Choosing moments to bound the energy of a seven-site cluster with 14 bonds in the Hubbard model

The seven sites have one orbital each, and the 14 bonds are 1–2–…–7, 1–6, 1–7, 2–6, 2–7, 3–5, 4–6, 4–7 and 5–7. The Hamiltonian is H = −t Σ hᵢⱼ + U Σ nᵢ↑nᵢ↓, where hᵢⱼ = Σσ (c†ᵢσ cⱼσ + h.c.) hops along a bond. Here t = 1 and U = 8, so energies are in units of t.

E₀ is the lowest energy of this finite lattice model with eight electrons. Which of 11 families of constraints raise a lower bound on it most cheaply?

Bounds are rounded outwards (lower ones down, upper ones up), and in the table of candidates, shares between 1.5% and 2% are rounded down. Unless stated otherwise, gaps and percentages come from the printed numbers.

The one-electron levels are −4.128, −1.233, −0.271, 1 (twice), 1.191 and 2.440, so eight free electrons leave an open shell, with two in the two orbitals at 1, at a total of −9.26. With the interaction, the best determinant found, with Sᶻ = 1, gives E₀ ≤ 3.532, and a Lanczos vector of spin 1 over 1225 determinants gives E₀ ≤ 2.921. Their difference, 0.611, serves as the correlation energy.

A ground state makes the matrix ⟨A†B⟩ positive semidefinite for A, B in any list of operators, and has ⟨A†(Σnᵢ − 8)⟩ = 0, so the least ⟨H⟩ under these conditions is a lower bound. The first list has 1, cᵢσ, nᵢ, nᵢ↑nᵢ↓, cᵢ↑cᵢ↓, the spins Sᵢ and their adjoints. Averaging over spin rotations and the four permutations of the sites that preserve H leaves 92 unknown moments, and the bound is −1.205. No state has the optimal moments found. They make site 1 empty, single and double with probabilities p₀ = 0.000, p₁ = 1.000 and p₂ = 0.000, for which Cauchy–Schwarz limits √(⟨h₁₂⟩² + ⟨h₁₆⟩² + ⟨h₁₇⟩²) to √(8p₁)(√p₀ + √p₂) = 0.00, yet they have √(1.115² + 0.806² + 0.806²) = 1.59.

At site 1 the equations of motion are
  [c₁↑, H] = −c₂↑ − c₆↑ − c₇↑ + 8n₁↓c₁↑,
  [n₁↓c₁↑, H] = 8n₁↓c₁↑ − (n₁↓c₂↑ − S⁻₁c₂↓ + c†₂↓c₁↑c₁↓) − (n₁↓c₆↑ − S⁻₁c₆↓ + c†₆↓c₁↑c₁↓) − (n₁↓c₇↑ − S⁻₁c₇↓ + c†₇↓c₁↑c₁↓).
They suggest some of these 11 candidates, each taken together with adjoints, spin-rotated images and i ↔ j:
- Hubbard operators: nᵢ↓cᵢ↑ on the 7 sites
- bond hops: c†ᵢσ cⱼσ′ on the 14 bonds
- bond pairs: cᵢσ cⱼσ′ on the 14 bonds
- spin-dressed electrons: Sᶻᵢcⱼ↑ + S⁻ᵢcⱼ↓ on the 14 bonds
- pair-dressed holes: c†ⱼ↓cᵢ↑cᵢ↓ on the 14 bonds
- spin twists: Sᵢ×Sⱼ on the 14 bonds
- assisted hops: Σσ (nᵢ,−σ − ½)c†ᵢσ cⱼσ on the 14 bonds
- distant spin dressings: Sᶻᵢcₖ↑ + S⁻ᵢcₖ↓ on the 7 pairs i, k two bonds apart
- distant charge dressings: nᵢcₖ↑ on the 7 pairs i, k two bonds apart
- two-site density matrices: ρ ⪰ 0 on the 14 bonds
- three-site density matrices: ρ ⪰ 0 on the 26 connected triples

Each round tries every candidate left. The table gives the share of the remaining gap that it closes, and in brackets the moments that it adds. Of those that close at least 2% and a third of the round's largest share, the best per added moment is kept. A row ends when its family is kept. We stop after six rounds. Figures for sets whose bounds aren't printed use unrounded values.

candidate | round 1 | round 2 | round 3 | round 4 | round 5 | round 6
Hubbard operators | 57% (34)
bond hops | 52% (187) | 18% (173) | 1% (173) | 1% (129) | 1% (105) | 3% (67)
bond pairs | 19% (113) | 0% (99) | 0% (99) | 0% (80) | 0% (80) | 4% (36)
spin-dressed electrons | 0% (191) | 67% (202) | 49% (202)
pair-dressed holes | 20% (169) | 3% (209) | 2% (209) | 11% (292) | 10% (324)
spin twists | 0% (30) | 0% (30) | 1% (30) | 0.1% (30) | 0% (30) | 0% (30)
assisted hops | 38% (404) | 37% (378) | 3% (378) | 0% (357) | 0.1% (357) | 1% (286)
distant spin dressings | 0% (76) | 14% (94) | 16% (94) | 22% (156)
distant charge dressings | 0.4% (76) | 1.8% (94) | 1% (94) | 1% (191) | 4% (185) | 7% (261)
two-site density matrices | 27% (22) | 39% (0)
three-site density matrices | 51% (720) | 54% (686) | 24% (686) | 20% (560) | 16% (536) | 16% (410)

round | added | moments | largest block | seconds for the kept set | E₀ ≥ | gap/correlation energy
1 | Hubbard operators | 126 | 10 | 0.05 | 1.139 | 292%
2 | two-site density matrices | 126 | 10 | 0.07 | 1.837 | 177%
3 | spin-dressed electrons | 328 | 24 | 0.2 | 2.364 | 91%
4 | distant spin dressings | 484 | 32 | 0.3 | 2.484 | 72%
5 | pair-dressed holes | 808 | 46 | 0.8 | 2.529 | 64%
6 | three-site density matrices | 1218 | 46 | 1.4 | 2.593 | 54%

The spin-dressed electrons work together with the Hubbard operators: they raise the bound by under 0.001 in round 1, but by 1.193 in round 2. Once the Hubbard operators are in, the gain from bond hops falls from 2.158 to 0.315. Leaving one family out of the final set multiplies its gap by 3.2 (Hubbard operators), 1.00 (two-site density matrices), 2.2 (spin-dressed electrons), 1.22 (distant spin dressings), 1.12 (pair-dressed holes) and 1.20 (three-site density matrices).

Here are some uncertified moments of the optima found, beside the symmetry-averaged trial state's. Spin correlations are left out where the energy needn't fix them yet.

moment | round 1 | round 2 | round 6 | trial state
⟨n₁⟩ | 1.169 | 1.108 | 1.126 | 1.103
⟨n₂⟩ | 1.139 | 1.126 | 1.127 | 1.097
⟨n₃⟩ | 1.148 | 1.165 | 1.145 | 1.129
⟨n₄⟩ | 1.154 | 1.143 | 1.154 | 1.180
⟨n₆⟩ | 1.119 | 1.158 | 1.147 | 1.155
⟨n₁↑n₁↓⟩ | 0.179 | 0.131 | 0.152 | 0.138
⟨n₂↑n₂↓⟩ | 0.161 | 0.157 | 0.155 | 0.129
⟨n₃↑n₃↓⟩ | 0.170 | 0.187 | 0.169 | 0.155
⟨n₄↑n₄↓⟩ | 0.166 | 0.164 | 0.172 | 0.195
⟨n₆↑n₆↓⟩ | 0.130 | 0.174 | 0.168 | 0.180
⟨h₁₂⟩ | 0.721 | 0.689 | 0.607 | 0.593
⟨h₁₆⟩ | 0.581 | 0.543 | 0.544 | 0.553
⟨h₂₃⟩ | 0.661 | 0.885 | 0.802 | 0.897
⟨h₂₆⟩ | 0.475 | 0.396 | 0.300 | 0.189
⟨h₃₄⟩ | 0.695 | 0.591 | 0.496 | 0.405
⟨S₁·S₂⟩ | – | – | −0.178 | −0.167
⟨S₁·S₆⟩ | – | – | −0.120 | −0.168
⟨S₂·S₃⟩ | – | – | −0.365 | −0.489
⟨S₂·S₆⟩ | – | – | 0.010 | 0.031

The mean occupations per one-electron orbital, each rounded on its own, are:

level | round 1 | round 2 | round 6 | trial state
−4.128 | 2.000 | 1.996 | 1.905 | 1.875
−1.233 | 1.905 | 1.702 | 1.676 | 1.620
−0.271 | 1.360 | 1.481 | 1.453 | 1.537
1.000 | 0.872 | 0.955 | 0.974 | 1.000
1.191 | 0.697 | 0.622 | 0.616 | 0.545
2.440 | 0.294 | 0.288 | 0.402 | 0.423

With the multipliers checked in interval arithmetic, the families kept give 2.593 ≤ E₀ ≤ 2.921. For other values of U, here is the bracket with the first list and Hubbard operators, and the share of it that one more family closes.

U | −8 | −2 | 1 | 2 | 4 | 16
E₀ ≤ | −35.367 | −14.914 | −7.269 | −5.464 | −2.307 | 11.635
E₀ ≥ | −36.448 | −15.437 | −7.606 | −6.132 | −3.490 | 9.614
bond hops | 16% | 42% | 55% | 40% | 25% | 16%
bond pairs | 0% | 0% | 0% | 0% | 0% | 0%
spin-dressed electrons | 24% | 47% | 86% | 80% | 73% | 67%
pair-dressed holes | 27% | 28% | 20% | 13% | 6% | 2%
spin twists | 0% | 0% | 0% | 0% | 0% | 0%
assisted hops | 41% | 39% | 43% | 40% | 37% | 47%
distant spin dressings | 3% | 4% | 7% | 9% | 16% | 10%
distant charge dressings | 7% | 4% | 2% | 3% | 3% | 1%
two-site density matrices | 40% | 41% | 46% | 41% | 38% | 52%
three-site density matrices | 60% | 66% | 64% | 60% | 56% | 61%